A donor in a parabolic dot and a tilted magnetic field

The dot has frequency 2 along an axis at sin²θ = 0.5 to z, and 0.5 across it, and B = 1 lies along z. In effective atomic units and without spin, H = ½(p + A)² + 1.0625x² + 0.125y² + 1.0625z² + 1.875xz − 1/r, with A = (−½y, ½x, 0). Enclose E, the lowest level with odd parity under inversion, in the 3D continuum.

Bounds, including intermediate ones, are rounded outwards (lower ones down, upper ones up). Gaps and percentages come from the printed numbers.

Expanded, H = H₀ − 1/r with H₀ = ½p² + 1.1875x² + 0.25y² + 1.0625z² + 1.875xz + ½L_z. Its normal modes have Ω⁶ − 5.5Ω⁴ + 4.1875Ω² − 0.25 = 0, or Ω = 0.2554, 0.9127 and 2.145, with one quantum of 0.2554 for the odd parity. So its spectrum in the sector starts at E₀ ≈ 1.912.

By the diamagnetic inequality, 0.29(p + A)² − 1/r ≥ −0.5/0.58. The rest of H is at least 1.2236, so E ≥ 0.3615. Giving 0.145p² to the attraction puts its level n = 2 at −0.125/0.29. Then H₀ − 0.145p² has Ω⁶ − 4.05Ω⁴ + 2.2127Ω² − 0.041445 = 0, or Ω = 0.1393, 0.7919 and 1.845, with one quantum of 0.1393 for the odd parity, so it's at least 1.5274. Together, E ≥ 1.0963. From above, the trial function r e^(−λr) with nℓ, m = 2p, −1 has ⟨H⟩ = 0.5λ² − 0.5λ − 0.5 + 5.90625/λ², and λ = 2 gives E ≤ 1.9766.

To prove E ≥ ε, show that H − ε has no negative eigenvalue. For a share t of the kinetic energy, write H − ε = [t(p² + λ²)/2 − 1/r] + W. The bracket is diagonal in the Sturmians, which are Coulomb functions with the common exponent λ and ⟨1/r⟩ = 1. Its entries are tλn − 1, with n = radial nodes + ℓ + 1, so only the first few are negative. If W ≥ 0, then W ≥ WP(PWP)⁻¹PW for any projector P (Aronszajn), and with P on a few Sturmians that leaves a finite matrix.

Now P takes all Sturmians with n ≤ N. The upper bound is Rayleigh–Ritz's in the same shells, with its own λ, and both are checked in interval arithmetic.
N | functions | λ | t | lower | upper | gap/binding | seconds, given λ
2 | 3 | 2.3 | 0.188 | 1.174 | 1.70 | 0.75 | 0.03
3 | 6 | 3 | 0.1272 | 1.178 | 1.55 | 0.53 | 0.04
4 | 16 | 2.5 | 0.1615 | 1.202 | 1.301 | 0.14 | 0.04
6 | 47 | 3 | 0.122 | 1.2096 | 1.228 | 0.026 | 0.06
8 | 104 | 3 | 0.1217 | 1.21181 | 1.2147 | 0.0041 | 0.2
11 | 250 | 4 | 0.07576 | 1.212313 | 1.21262 | 4.4e-4 | 1
14 | 511 | 4 | 0.07576 | 1.212361 | 1.212383 | 3.1e-5 | 10
With E₀ ≈ 1.91200199, the binding energy obeys 0.699618 ≤ E₀ − E ≤ 0.699641, and relative gaps use its lower end. The earlier lower bounds fall short of the best upper one by 122% (diamagnetic inequality) and 17% (shared kinetic energy). For a host like GaN (mass 0.22, permittivity 9.5) the energy unit is 66.3 meV, so this level lies about 46.4 meV below E₀ at 126 T.

Keeping only the lowest angular momenta, at N = 11 and the same λ, with t searched afresh:
max ℓ | its weight in ψ at N = 14 (uncertified) | lower | upper
1 | 0.8958 | 1.179 | 1.51
3 | 0.0921 | 1.2089 | 1.261
5 | 0.0106 | 1.21194 | 1.2204
7 | 0.0013 | 1.21228 | 1.2137

The best Ritz function's moments (uncertified), with the first trial's in brackets, are ⟨1/r⟩ ≈ 0.753 (1.00), ⟨x²⟩ ≈ 0.756 (0.750), ⟨y²⟩ ≈ 1.25 (0.750), ⟨z²⟩ ≈ 0.703 (0.375), ⟨xz⟩ ≈ −0.494 (0) and ⟨L_z⟩ ≈ −0.945 (−1.00).

Varying a factor on the confining frequencies:
factor | E₀ | binding at least | at most
0.3 | 0.8050 | 0.55185 | 0.55192
0.7 | 1.396 | 0.63403 | 0.63418
1 | 1.912 | 0.69961 | 0.69965
1.4 | 2.644 | 0.78489 | 0.78545

The sector's lowest level of H + gz² is concave in g, and its slope is the mean ⟨z²⟩. So the chords between lower bounds at ±g and E ≤ 1.212383 enclose that mean.
g | lower at g | lower at −g | mean ≥ | ≤
0.04 | 1.239447 | 1.182943 | 0.676 | 0.736
0.004 | 1.215160 | 1.209458 | 0.694 | 0.732
0.0004 | 1.212647 | 1.212087 | 0.660 | 0.740